Weighted clusters for the mixed-field Ising antiferromagnet on the simplex-decorated square lattice, J = (1, 1, 1), g = 1, h = 0.8

Spins 1/2 with Pauli matrices X, Y, Z sit on the infinite square lattice with every site replaced by a fully connected group of sites, one for each of its bonds. Its 2D cell has four sites (A1 to A4), and A2(0,−1) is A2 shifted by (0,−1) cells. Each cell's eight bonds form three symmetry classes:
class 1, J₁ = 1: A1–A3, A1–A4, A2–A3, A2–A4 (making squares)
class 2, J₂ = 1: A1–A2, A3–A4 (making dimers)
class 3, J₃ = 1: A1–A2(0,−1), A3–A4(1,0) (making dimers)
H = Σ J ZᵢZⱼ − h Σ Xᵢ − g Σ Zᵢ counts each bond once, with g = 1 and h = 0.8. Bound the ground-state energy per site, e.

Bounds are rounded outwards (lower ones down, upper ones up). Gaps and percentages come from the printed numbers.

Let z₁, z₂, z₃ be the means of ⟨ZZ⟩ over each class, x that of ⟨X⟩ over the sites and m that of ⟨Z⟩ over the sites. Then e = z₁ + 0.5 z₂ + 0.5 z₃ − 0.8 x − m. A site's X term anticommutes with its half of its bonds plus its Z term, of norm 3. Their squares add, so e ≥ −√(0.8² + 3²) ≥ −3.1049.

Any state bounds e from above. These repeat a unit along the given cell vectors, perhaps with commuting or disjoint gates on top, so that interval arithmetic can evaluate them on the infinite lattice.
optimized unit | repeated by | e ≤
four unentangled spins | (1,0) (0,1) | −1.1942
four spins with 8 commuting gates exp(−iθSᶻSᶻ), one a bond, in local axes | (1,0) (0,1) | −1.2148
one 16-site cluster | (2,0) (0,2) | −1.2160
one 16-site cluster joined by four 4-site gates | (2,0) (1,−2) | −1.2364

For Anderson's cluster bound, spread one cell's total couplings, 4 for z₁, 2 for z₂, 2 for z₃, −3.2 for x and −4 for m, over the matching terms in a cluster, to make an operator W. Averaged over its symmetry copies, ⟨W⟩ = 4e in the ground state, so e ≥ λ/4 for its lowest eigenvalue λ. The weights can be tuned, and other terms added with weights that cancel over equivalent places, since neither changes that average. These are five of 35 clusters tried with tuned weights, each the best trade-off of bound and simplicity in its size range, except IV, picked as a weaker contrast:
I, a class-1 bond with its four neighbours: A1, A3, A2, A4, A2(0,−1), A4(1,0)
II, a tetrahedron with its four neighbours: A1, A2, A3, A4, A1(0,1), A2(0,−1), A3(−1,0), A4(1,0)
III, a class-2 bond with its four neighbours and four further sites: A1, A2, A3, A4, A1(0,1), A2(0,−1), A3(−1,0), A4(1,0), A1(0,−1), A2(0,1)
IV, a class-2 bond with two of its four neighbours and six further sites: A1, A2, A1(0,1), A2(0,−1), A1(0,−1), A2(0,1), A3(0,1), A3(0,−1), A4(0,1), A4(0,−1)
V, a tetrahedron with its four neighbours and four further sites: A1, A2, A3, A4, A1(0,1), A2(0,−1), A3(−1,0), A4(1,0), A1(0,−1), A2(0,1), A3(1,0), A4(−1,0)

The table has certified lower bounds on e, with the number of free weights in brackets. The gap is from a row's best bound to the best trial state's energy, relative to that energy's magnitude, 1.2364.
cluster | sites | bonds by class | equal weights | tuned weights | added pair terms | added three-site terms | gap | seconds
I | 6 | 4+2+2 | −1.4887 | −1.2921 (6) | −1.2807 (20) | −1.2791 (70) | 3.5% | 0.4
II | 8 | 4+2+4 | −1.3914 | −1.2700 (2) | −1.2695 (3) | none free | 2.7% | 0.2
III | 10 | 4+4+4 | −1.8281 | −1.2696 (11) | −1.2665 (45) | not run | 2.4% | 3
IV | 10 | 8+5+2 | −1.4666 | −1.3046 (9) | −1.2804 (28) | −1.2780 (80) | 3.4% | 8
V | 12 | 4+6+4 | −1.9034 | −1.2695 (5) | −1.2663 (16) | not run | 2.4% | 5
On V, tuned weights close 95% of the gap from −1.9034 and added pair terms 0.48%. The 8 sites of II beat the 10 of IV by 0.0085.

Number the sites of II from 1 to 8. Each row's terms share its weight evenly.
for | terms | equal weight | mean in a ground state of that W | tuned weight
z₁ | 1–3, 1–4, 2–3, 2–4 | 4 | −0.265 | 4
z₂ | 1–2, 3–4 | 2 | −0.265 | 2
z₃ | 1–6, 2–5, 3–8, 4–7 | 2 | −0.310 | 2
x | 1, 2, 3, 4 | −1.6 | 0.652 | −2.9
x | 5, 6, 7, 8 | −1.6 | 0.718 | −0.3
m | 1, 2, 3, 4 | −2 | 0.025 | −3.2
m | 5, 6, 7, 8 | −2 | 0.556 | −0.8
Equal weights let m be 0.025 on site 1 but 0.556 on the equivalent site 5. Tuning gives these two terms the weights −0.80 and −0.20, and both means become 0.121 in a mixture of the tuned W's lowest states. With these rounded weights, interval Cholesky factorization proves W ≥ −5.0811, so e ≥ −1.2703. The table's −1.2700 comes from a separate certificate, with the weights tuned to seven decimals.

That optimum still tells apart operators that the lattice makes equivalent. Added terms equalize the set below.
added terms | mean beforehand | weight
X₁Z₆, X₂Z₅, X₃Z₈, X₄Z₇ | 0.215 | −0.2
Z₂X₅, Z₁X₆, Z₄X₇, Z₃X₈ | 0.235 | 0.2
The seven earlier weights are now 4, 2, 2, −2.9, −0.3, −3.3, −0.7. With this rounding, W ≥ −5.0781, so e ≥ −1.2696, a gain of 0.0007. The table's −1.2695 comes from a separate certificate, with the weights tuned to seven decimals.

The best lower bound is the table's entry for V with added pair terms, whose certificate isn't printed. So −1.2663 ≤ e ≤ −1.2364, which is 0.0422 to 0.0721 below the unentangled state's −1.1942. Diagonalizing 16 sites with periods (2,0) (0,2) gives an uncertified −1.2591.
uncertified mean | optimum of cluster V | best trial state | difference × coefficient in e
z₁ | −0.2376 | −0.2193 | 0.0183
z₂ | −0.1510 | −0.1371 | 0.0070
z₃ | −0.5903 | −0.5176 | 0.0364
x | 0.6702 | 0.6906 | −0.0163
m | 0.1218 | 0.1373 | −0.0155
The last column adds up to 0.0299, which is cluster V's gap.

Retuning cluster III, without added terms, at other values of g gives these bounds, beside some of its uncertified means:
g | e ≥ | m
0.25 | −1.2175 | 0.03
0.5 | −1.2271 | 0.05
0.75 | −1.2441 | 0.08
1.25 | −1.3052 | 0.16
1.5 | −1.3520 | 0.21
2 | −1.4822 | 0.31
Used as a trial state at another g, the original ground state has energy e + (−m)(g − 1), which can't be below that row's bound. Since e ≤ −1.2364, g = 1.5 gives m ≤ (−1.3520 + 1.2364)/(−0.5) ≤ 0.232 and g = 0.25 gives m ≥ (−1.2175 + 1.2364)/0.75 ≥ 0.025.